Spectral gap of a quantum graph with eight vertices and 16 wires

The wires are AE, BC, BG, BH, CD, CF, CH, DG, EH, FH of length 1; AB, AF, DE, DH, EF, FG of length 2. The Hamiltonian is −d²/dx², with ψ continuous and outgoing slopes that add up to zero at each vertex, so λ₁ = 0. Bound the gap λ₂. Does an extra wire raise it or lower it?

Bounds are rounded outwards (lower ones down, upper ones up). Percentages and ratios come from the printed bounds.

No single cut disconnects the graph, so rearrangement compares it with a ring of the same length 22: λ₂ ≥ π²/121 ≥ 0.0815.

From above, take ψ linear on each wire, with A = 10, B = −2, C = −3, D = −6, E = 5, F = 2, G = −6, H = −1.

wire | ℓ | ∫ψ′² | ∫ψ | ∫ψ²
AB | 2 | 72 | 8 | 56
AE | 1 | 25 | 15/2 | 175/3
AF | 2 | 32 | 12 | 248/3
BC | 1 | 1 | −5/2 | 19/3
BG | 1 | 16 | −4 | 52/3
BH | 1 | 1 | −3/2 | 7/3
CD | 1 | 9 | −9/2 | 21
CF | 1 | 25 | −1/2 | 7/3
CH | 1 | 4 | −2 | 13/3
DE | 2 | 121/2 | −1 | 62/3
DG | 1 | 0 | −6 | 36
DH | 2 | 25/2 | −7 | 86/3
EF | 2 | 9/2 | 7 | 26
EH | 1 | 36 | 2 | 7
FG | 2 | 32 | −4 | 56/3
FH | 1 | 9 | 1/2 | 1
all | 22 | 679/2 | 4 | 1166/3

With its mean removed, λ₂ ≤ (679/2)/(1166/3 − 4²/22) = 22407/25604 ≤ 0.8752.

On all such functions, ∫ψ′² − 0.87∫ψ² has the diagonal (0.55, 2.05, 2.84, 1.26, 1.26, 1.18, 1.34, 2.76) and the off-diagonals −1.145 for ℓ = 1 and −0.79 for ℓ = 2. Of its pivots 0.550, 0.915, 1.41, 0.329, −25.6, 3.00, 0.142, 0.936, one is negative, so these functions' gap exceeds 0.87. The rest of a general ψ vanishes at the vertices, adds its energy without a cross term, and costs at least π²/4. By Cauchy–Schwarz, 1/λ₂ ≤ 1/0.87 + 4/π², so λ₂ ≥ 0.6432. Dividing the wires into equal elements, the same two arguments give:

length | nodes | lower | upper | width/upper | time
1 | 14 | 0.729 | 0.789 | 7.6% | 1 ms
1/2 | 36 | 0.738 | 0.753 | 2.0% | 2 ms
1/4 | 80 | 0.7405 | 0.7441 | 0.48% | 4 ms
1/8 | 168 | 0.74104 | 0.74192 | 0.12% | 20 ms

On a wire of length ℓ, a solution of energy k² is fixed by its end values, which allows an exact count. The number of levels below k² is Σ⌊kℓ/π⌋ plus the number of negative Gaussian pivots of the vertex matrix with diagonal Σ cot kℓ and off-diagonals −1/sin kℓ.

Here every kℓ is below π, so only the pivots count.

k | pivots, A to H | count
0.86093 | 0.555, 0.582, 0.448, −2.46, 39.9, 3.40, 0.217, 0.00020 | 1
0.86094 | 0.555, 0.581, 0.447, −2.48, 39.9, 3.40, 0.216, −0.0040 | 2

The count alone gives 0.741200 ≤ λ₂ ≤ 0.741218, and its lower bound is 9.1 times the first one.

An extra wire adds both a connection and some length. The same count is repeated for four of the 28 pairs of vertices, starting where the trial ψ differs most.

added | ℓ | trial ψ at its vertices | new λ₂ ≥ | new λ₂ ≤ | change of midpoint
AD | 1 | 10, −6 | 0.95562 | 0.95563 | +29%
AD | 3 | 10, −6 | 0.69632 | 0.69633 | −6.1%
AD | 8 | 10, −6 | 0.17308 | 0.17309 | −77%
CE | 1 | −3, 5 | 0.78429 | 0.78430 | +5.8%
CE | 3 | −3, 5 | 0.74553 | 0.74554 | +0.58%
CE | 8 | −3, 5 | 0.17896 | 0.17897 | −76%
GH | 1 | −6, −1 | 0.73743 | 0.73744 | −0.51%
GH | 3 | −6, −1 | 0.62792 | 0.62793 | −15%
GH | 8 | −6, −1 | 0.17455 | 0.17456 | −76%
CH | 1 | −3, −1 | 0.73513 | 0.73514 | −0.82%
CH | 3 | −3, −1 | 0.66399 | 0.66400 | −10%
CH | 8 | −3, −1 | 0.17592 | 0.17593 | −76%

Among these, the largest rise is 29%, for AD of length 1, and the largest fall is 77%, for AD of length 8.